Bounds on the magnetization of the t–J model on a two-dimensional net with triangles, four-rings, hexagons and four sites per cell at n = 7/8

Spin-½ electrons move on an infinite two-dimensional lattice with sites A, B, C and D in each cell, and the operators c are projected so that no site is doubly occupied. Each cell's bonds, with the far end's cell offset in brackets, are of four types:
  α: A–B
  β: A–D, B–D
  γ: A–A(1,0), B–B(1,0)
  δ: C–B(1,0), C–A(1,1)
Coordination numbers are 5 for A and B, and 2 for C and D.

  H = Σ_bonds [−t T_ij + J(S_i·S_j − (1/4) n_i n_j)],

with T_ij = Σ_σ (c†_iσ c_jσ + h.c.), n_i = n_i↑ + n_i↓ and S_i the spin at i. Here t = 1 and J = 2. There are n = 7/8 electrons per site, or 7/2 per cell. Let m be twice the total Sᶻ per site, and e(m) the lowest energy per site at that m. How large can m be in a ground state, with and without a field term −b m?

Bounds are rounded outwards (lower ones down, upper ones up), the lines' intercepts down and trial values Φ up. Percentages come from the printed numbers, and the percentage of saturation is rounded up.

Lower bounds come from Anderson's argument. In a symmetry-averaged state equivalent terms have equal means, so one cell of H − μ Σ n_i − 2bSᶻ has the same mean as any cluster operator h with the same total coefficient for each type of term. That mean is at least the lowest level of h over all particle numbers. The equivalent sites are A ~ B. The coefficients are optimized on the sites B00 C00 A10 B10 D10, and then on C00 A01 B01 C01 A11 B11 D11 A21 B21, in 2 s a point. Sites are named by position, so B10 is site B of cell (1,0). Upper bounds are from strips in matrix-product states of bond dimension up to 64. The gap between the two is given relative to the energy 1.029 that the lowest trial state gains over uncorrelated sites, filled at random. These have energy −0.670.

At m = 1/8, with sites numbered from 1 as listed, the coefficients on five sites, at μ = −0.69 and b = 0.01, round to
  h = −T_34 + 0.05 T_35 − 2.05 T_45 − 2 T_14 − 2 T_24 + 2 S_3·S_4 + 0.94 S_3·S_5 + 3.06 S_4·S_5 + 4 S_1·S_4 + 4 S_2·S_4 − 0.5 n_3 n_4 − 0.04 n_3 n_5 − 0.96 n_4 n_5 − n_1 n_4 − n_2 n_4 + 0.49 n_1 + 0.5 n_3 + 0.39 n_4 + 0.69 n_2 + 0.69 n_5 + 0.01 Sᶻ_1 − 0.05 Sᶻ_4 − 0.02 Sᶻ_2 − 0.02 Sᶻ_5.
With 0, 1, 2, … electrons the lowest levels are about 0.00, −3.14, −5.491, −5.47, −5.540, −5.535. The proved minimum gives e ≥ [−5.5403 − 0.69 × 3.5 + 0.01 × 0.5]/4 ≥ −1.988. A separate certificate, not shown, has less rounded coefficients, and its own minimum over all particle numbers gives −1.986.

At m = 5/8, the coefficients on five sites, at μ = −1.54 and b = 2.99, round to
  h = −T_34 − 0.7 T_35 − 1.3 T_45 − 2 T_14 − 2 T_24 + 2 S_3·S_4 + 1.77 S_3·S_5 + 2.23 S_4·S_5 + 4 S_1·S_4 + 4 S_2·S_4 − 0.5 n_3 n_4 − 0.37 n_3 n_5 − 0.63 n_4 n_5 − n_1 n_4 − n_2 n_4 + 0.76 n_1 + 0.62 n_3 + 1.7 n_4 + 1.54 n_2 + 1.54 n_5 − 2.27 Sᶻ_1 − 2.03 Sᶻ_3 − 7.66 Sᶻ_4 − 5.98 Sᶻ_2 − 5.98 Sᶻ_5.
The levels are about 0.00, −4.97, −6.67, −7.543, −7.543, −7.546. The proved minimum gives e ≥ [−7.5458 − 1.54 × 3.5 + 2.99 × 2.5]/4 ≥ −1.366. A separate certificate with less rounded coefficients gives −1.365.

The table's other lower bounds, including all those on 9 sites, come from separate certificates that are not shown. Unless stated otherwise, what follows uses the better lower bound in each row. Full polarization is m = 7/8. Each certificate holds at every m, as a line of slope b below e(m).
m | lower bound, 5 sites | lower bound, 9 sites | upper bound | gap | the better bound's line
0 | −1.986 | −1.883 | −1.699 | 18% | −1.883
1/8 | −1.986 | −1.868 | −1.688 | 17% | −1.9 + 0.253m
3/8 | −1.870 | −1.705 | −1.542 | 16% | −2.179 + 1.263m
5/8 | −1.365 | −1.220 | −1.035 | 18% | −2.79 + 2.511m
7/8 | −0.446 | −0.408 | −0.317 | 8.8% | –
At full polarization any large enough b will do, so no line is listed.

Without a field, no line may lie above a trial energy at the ground state's m. Here the state with m = 0 reaches −1.699, so m ≤ (−1.699 + 2.179)/1.263 ≤ 0.39. That is 45% of saturation at most. By convexity and spin reversal e(0) is the minimum, so full polarization costs at least −0.408 + 1.699 = 1.291 and at most −0.317 + 1.883 = 1.566 per site. To beat the state with m = 5/8, saturation needs b ≥ (−0.408 + 1.035)/0.25 ≥ 2.508.

In a field, m minimizes e − bm. A line a + sm and a trial value Φ of e − bm then require a + (s − b)m ≤ Φ.
  At b = 0.5 the state with m = 1/8 reaches −1.750, so m ≤ (−1.750 + 2.790)/(2.511 − 0.5) ≤ 0.52.
  At b = 1 the state with m = 3/8 reaches −1.917, so m ≥ (−1.917 + 1.883)/(0 − 1) ≥ 0.03 and m ≤ (−1.917 + 2.790)/(2.511 − 1) ≤ 0.58.
  At b = 1.5 the state with m = 3/8 reaches −2.104, so m ≥ (−2.104 + 1.900)/(0.253 − 1.5) ≥ 0.16 and m ≤ (−2.104 + 2.790)/(2.511 − 1.5) ≤ 0.68.
  At b = 2 the state with m = 3/8 reaches −2.292, so m ≥ (−2.292 + 1.900)/(0.253 − 2) ≥ 0.22.

Convexity also brackets the field that holds a given m between chords (lower limits under 0.01 are left out):
  m = 1/8: b ≤ (−1.542 + 1.868)/0.25 ≤ 1.31
  m = 3/8: b ≤ (−1.035 + 1.705)/0.25 ≤ 2.68
  m = 5/8: b ≥ (−1.220 + 1.542)/0.25 ≥ 1.28 and b ≤ (−0.317 + 1.220)/0.25 ≤ 3.62